Local-energy lower bounds in the S sector of charges −3, −1, +3 with masses 1, 1, 2

Particles 1, 2 and 3 have charges −3, −1, +3 and masses 1, 1, 2, and move in continuous space. With ħ = 1,
H = p₁²/2 + p₂²/2 + p₃²/4 − 9/r₁ − 3/r₂ + 3/r₁₂,
where r₁ and r₂ are measured from particle 3 and p₃ = −p₁ − p₂.
The S sector has L = 0 and even parity. Its continuum starts at E∞ = −27, the 1s energy of the pair (1, 3), whose reduced mass is 2/3. Bound the bottom E₁ of its spectrum from below without knowing any higher level, with gaps relative to |E∞|.

Bounds are rounded outwards (lower ones down, upper ones up). Gaps come from the printed numbers, as does the final percentage, which is rounded up.

Barta's inequality. Take φ = exp(−S), which needn't be normalizable. Writing ψ = φf gives ⟨H⟩ = ∫ |φ|² Σᵢ|∇ᵢf|²/(2mᵢ) + ⟨Hφ/φ⟩, so E₁ is at least the infimum of the local energy Hφ/φ = V + Σᵢ(ΔᵢS − |∇ᵢS|²)/(2mᵢ). The poles of the potential V cancel if S's slope in each distance is exactly that pair's reduced mass times its attraction, here (2/3) × 9, (2/3) × 3 and −0.5 × 3. That gives S₀ = 6r₁ + 2r₂ − 1.5r₁₂ and, with θᵢ the angle at particle i,
Hφ/φ = −32.25 + 9 cos θ₁ + 3 cos θ₂ − 6 cos θ₃.
This is least on a straight line, since a stationary triangle would need all three cosines' coefficients to share a strict sign. With particle 1, 2 or 3 in the middle it is −44.25, −32.25 or −14.25, so E₁ ≥ −44.25. Dropping the repulsion and p₃² gives −45, which is worse. From above, 140 Hylleraas terms reach only −26.999813, so the bound is E₁ ≤ E∞ ≤ −27.000000.

Cubic corrections. Take S = S₀ + P/(ℓ² + r₁² + r₂²) with ℓ = 0.4, where the cubic P leaves those slopes unchanged wherever two particles meet. Hφ/φ is concave in P, so the best P solves a convex problem. Its terms were dropped one at a time, always the one least missed on a sample of triangles. The table admits them in the reverse order, and gives the best bound so far:
term added | E₁ ≥ | gap/|E∞|
r₁₂² | −44.25 | 0.64
r₂(r₁² − r₁₂²) | −37.9 | 0.40
r₁³ | −32.94 | 0.22
[r₁r₂(r₁ + r₂ − r₁₂) + r₁₂(r₁² + r₂²)/2] | −32.59 | 0.21
r₁(r₂² − r₁₂²) | −32.13 | 0.19
r₁₂³ | −31.48 | 0.17
r₂³ | −30.19 | 0.12
r₁² | −29.35 | 0.087
r₂² | −28.98 | 0.073
r₁₂(r₁² − r₂²) | −28.78 | 0.066
With all the terms, ℓ = 0.2 gives −28.79, ℓ = 1 gives −30.69 and ℓ = 3 gives −36.11.

Certificates. Clearing denominators turns Hφ/φ − E into a polynomial of degree 11, and its Bernstein coefficients are checked to be nonnegative on boxes of size and shape that cover all triangles, however large. With P's coefficients rounded, which can cost a little,
P = 0.313r₁₂² − 1.16r₂(r₁² − r₁₂²) proves E₁ ≥ −38;
P = 0.39r₁₂² − 0.92r₁³ − 0.68r₂(r₁² − r₁₂²) proves E₁ ≥ −32.98;
P = 0.498r₁² + 0.352r₂² + 0.216r₁₂² − 2.13r₁³ − 0.859r₂³ − 0.724r₁₂³ − 1.17r₁(r₂² − r₁₂²) − 1.6r₂(r₁² − r₁₂²) + 1.67[r₁r₂(r₁ + r₂ − r₁₂) + r₁₂(r₁² + r₂²)/2] proves E₁ ≥ −29.02. On a few triangles, the local energy of S₀ compares as follows with that for the last P, whose three parts use the unrounded slopes:
r₁, r₂, r₁₂ | Hφ/φ for S₀ | S's three slopes | V | terms linear in S | quadratic term | Hφ/φ
0.1, 0.2, 0.1 | −44.3 | 6.17, 2.26, −0.942 | −75.0 | 93.3 | −43.9 | −25.6
0.1, 0.2, 0.2 | −28.9 | 6.19, 2.43, −0.630 | −90.0 | 105.6 | −33.1 | −17.5
0.1, 0.5, 0.4 | −44.3 | 6.00, 1.62, 0.149 | −88.5 | 94.7 | −33.2 | −27.0
0.2, 0.1, 0.1 | −32.3 | 5.79, 2.26, −0.983 | −45.000 | 58.226 | −32.965 | −19.739
0.2, 0.3, 0.4 | −21.9 | 5.80, 2.35, −0.104 | −47.50 | 50.32 | −27.06 | −24.24
0.3, 0.4, 0.5 | −24.5 | 5.25, 2.07, 0.140 | −31.50 | 29.43 | −24.57 | −26.64
0.5, 0.2, 0.4 | −28.8 | 4.29, 2.39, −0.112 | −25.5 | 29.3 | −21.0 | −17.2
0.6, 0.8, 1 | −24.5 | 4.49, 1.71, 0.446 | −15.75 | 11.80 | −19.36 | −23.31

What holds the cubic bound down at ℓ = 0.4. The dual optimum (uncertified) is a distribution over the triangles where Hφ/φ is least. Each row merges nearby triangles and shows the heaviest:
weight | r₁, r₂, r₁₂
58% | 0.235, 0.744, 0.850
16% | infinitely large, as ≈ 0 : 1.00 : 1.00 (flat)
14% | 0.167, 0.210, 0.043 (flat)
8% | infinitely large, as 1.00 : 1.00 : ≈ 0 (flat)
3% | ≈ 0, 0.485, 0.485 (flat)
1% | 0.399, ≈ 0, 0.399 (flat)
< 1% | all others

Higher degrees. Take S = S₀ + P/(ℓ² + r₁² + r₂²)ⁿ, with P of degree 2n + 1 and ℓ from a coarse scan:
n | coefficients | ℓ | E₁ ≥ | gap/|E∞| | seconds
1 | 10 | 0.4 | −28.78 | 0.066 | 1
2 | 40 | 0.4 | −27.00823 | 3.0e-4 | 10
3 | 98 | 0.3 | −27.000271 | 1.0e-5 | 80
At n = 3 the search stopped at its tolerance, 1e-5 of the energy.
So −27.000271 ≤ E₁ ≤ −27.000000. That doesn't decide whether particle 2 binds, but any binding is under 0.0011% of |E∞|.